The equation of state of the ionic Hubbard model on the chain

Spin-½ electrons move on an infinite one-dimensional lattice with sites A and B in each cell. Each cell's bonds, with the far end's cell offset in brackets, are A–B, B–A(1). Each site has two bonds.

  H = −Σ_bonds t T_ij + Σ_sites [U d_i + ε n_i],

with T_ij = Σ_σ (c†_iσ c_jσ + h.c.), n_i = n_i↑ + n_i↓ and d_i = n_i↑ n_i↓. Here t = 1 and U = 8; ε = −3 on A; ε = 3 on B. Let e(n) be the ground-state energy per site at n electrons per site. What do bounds on it prove about the chemical potential, the charge gap at n = 1 and phase separation?

Bounds are rounded outwards (lower ones down, upper ones up), the lines' intercepts down and trial values Φ up. Percentages come from the printed numbers.

Lower bounds come from Anderson's argument. In a symmetry-averaged state equivalent terms have equal means, so one cell of H − μ Σ n_i has the same mean as any cluster operator h with the same total coefficient for each type of term. That mean is at least the lowest level of h over all particle numbers. The coefficients are optimized on the sites A0 B0 A1 B1, and then on A0 B0 A1 B1 A2 B2 A3, there with T_ij and S_i·S_j allowed on further pairs (S_i the spin at i), in 2 s a point. Sites are named by position, so B1 is site B of cell 1. Upper bounds are from matrix-product states of bond dimension up to 56. The gap between the two is given relative to the energy that the upper bound gains over uncorrelated sites, filled at random so as to minimize just the on-site terms.

At n = 1, with sites numbered from 1 as listed, the coefficients on four sites, at μ = 3.65, round to
  h = −0.5 T_12 − T_23 − 0.5 T_34 + 0.81 d_1 + 7.19 d_3 + 7.2 d_2 + 0.8 d_4 − 0.51 n_1 − 6.14 n_3 − 0.7 n_2 + 0.05 n_4.
With 0, 1, 2, … electrons the lowest levels are about 0.00, −6.36, −8.03, −8.52, −8.600, −8.17, −7.34, −5.32, 1.40. The proved minimum gives e ≥ [−8.5999 + 3.65 × 2]/2 ≥ −0.6500.

The table's other lower bounds, including all those on 7 sites, come from separate certificates that are not shown. Unless stated otherwise, what follows uses the better lower bound in each row. Each certificate holds at every density, as a line of slope μ below e(n).
n | lower bound, 4 sites | lower bound, 7 sites | upper bound | uncorrelated sites | gap | the better bound's line
1/4 | −0.9014 | −0.8827 | −0.8768 | −0.7500 | 4.7% | −0.032 − 3.403n
1/2 | −1.6746 | −1.6628 | −1.6620 | −1.5000 | 0.49% | −1.1113 − 1.103n
3/4 | −1.3279 | −1.2747 | −1.2563 | −0.7500 | 3.6% | −2.7957 + 2.028n
1 | −0.6500 | −0.5671 | −0.5447 | 0 | 4.1% | −4.6101 + 4.043n
7/6 | 0.1935 | 0.2508 | 0.2693 | 0.8333 | 3.3% | −6.1274 + 5.467n
5/4 | 0.6721 | 0.7244 | 0.7438 | 1.2500 | 3.8% | −6.8056 + 6.024n
3/2 | 2.3254 | 2.3369 | 2.3380 | 2.5000 | 0.68% | −11.0236 + 8.907n
5/3 | 4.1720 | 4.1751 | 4.1848 | 4.3333 | 6.5% | −14.3049 + 11.088n
7/4 | 5.0986 | 5.1173 | 5.1232 | 5.2500 | 4.7% | −14.7575 + 11.357n
Exactly, e(0) = 0 and e(2) = 8.

Since e is convex, its slopes on either side of n lie between those of any chords to a lower and a higher density. The best chords give:
  n = 1/4: μ ≥ (−0.8827 − 0)/0.25 ≥ −3.54 and μ ≤ (−1.6620 + 0.8827)/0.25 ≤ −3.11
  n = 1/2: μ ≥ (−1.6628 + 0.8768)/0.25 ≥ −3.15 and μ ≤ (−1.2563 + 1.6628)/0.25 ≤ 1.63
  n = 3/4: μ ≥ (−1.2747 + 1.6620)/0.25 ≥ 1.54 and μ ≤ (−0.5447 + 1.2747)/0.25 ≤ 2.92
  n = 1: μ ≥ (−0.5671 + 1.2563)/0.25 ≥ 2.75 and μ ≤ (0.2693 + 0.5671)/(1/6) ≤ 5.02
  n = 7/6: μ ≥ (0.2508 + 0.5447)/(1/6) ≥ 4.77 and μ ≤ (0.7438 − 0.2508)/(1/12) ≤ 5.92
  n = 5/4: μ ≥ (0.7244 − 0.2693)/(1/12) ≥ 5.46 and μ ≤ (2.3380 − 0.7244)/0.25 ≤ 6.46
  n = 3/2: μ ≥ (2.3369 − 0.7438)/0.25 ≥ 6.37 and μ ≤ (4.1848 − 2.3369)/(1/6) ≤ 11.09
  n = 5/3: μ ≥ (4.1751 − 2.3380)/(1/6) ≥ 11.02 and μ ≤ (5.1232 − 4.1751)/(1/12) ≤ 11.38
  n = 7/4: μ ≥ (5.1173 − 4.1848)/(1/12) ≥ 11.19 and μ ≤ (8 − 5.1173)/0.25 ≤ 11.54
The charge gap at n = 1, the jump of the slope, is at most 5.02 − 2.75 = 2.27. Chords cannot show that it is positive.

If two densities coexist, e is linear between them. That rules out these pairs, and any that enclose them:
  0 and 1/2: mixed with weights 1/2 and 1/2, they have energy at least −0.8314, but e(1/4) ≤ −0.8768;
  1/4 and 3/4: mixed with weights 1/2 and 1/2, they have energy at least −1.0787, but e(1/2) ≤ −1.6620;
  1/2 and 1: mixed with weights 1/2 and 1/2, they have energy at least −1.1150, but e(3/4) ≤ −1.2563;
  3/4 and 7/6: mixed with weights 2/5 and 3/5, they have energy at least −0.3594, but e(1) ≤ −0.5447;
  1 and 5/4: mixed with weights 1/3 and 2/3, they have energy at least 0.2939, but e(7/6) ≤ 0.2693;
  7/6 and 3/2: mixed with weights 3/4 and 1/4, they have energy at least 0.7723, but e(5/4) ≤ 0.7438;
  5/4 and 5/3: mixed with weights 2/5 and 3/5, they have energy at least 2.7948, but e(3/2) ≤ 2.3380;
  3/2 and 7/4: mixed with weights 1/3 and 2/3, they have energy at least 4.1905, but e(5/3) ≤ 4.1848;
  5/3 and 2: mixed with weights 3/4 and 1/4, they have energy at least 5.1313, but e(7/4) ≤ 5.1232.

At a given μ the density minimizes e − μn. A line a + sn and a trial value Φ of e − μn then require a + (s − μ)n ≤ Φ.
  At μ = −0.5 the state with n = 1/2 reaches −1.4120, so n ≥ (−1.4120 + 1.1113)/(−1.103 + 0.5) ≥ 0.49 and n ≤ (−1.4120 + 2.7957)/(2.028 + 0.5) ≤ 0.55.
  At μ = 2.5 the state with n = 3/4 reaches −3.1313, so n ≥ (−3.1313 + 2.7957)/(2.028 − 2.5) ≥ 0.71 and n ≤ (−3.1313 + 4.6101)/(4.043 − 2.5) ≤ 0.96.
  At μ = 5.5 the state with n = 7/6 reaches −6.1473, so n ≥ (−6.1473 + 4.6101)/(4.043 − 5.5) ≥ 1.05 and n ≤ (−6.1473 + 6.8056)/(6.024 − 5.5) ≤ 1.26.
  At μ = 8.5 the state with n = 3/2 reaches −10.4120, so n ≥ (−10.4120 + 6.8056)/(6.024 − 8.5) ≥ 1.45 and n ≤ (−10.4120 + 11.0236)/(8.907 − 8.5) ≤ 1.51.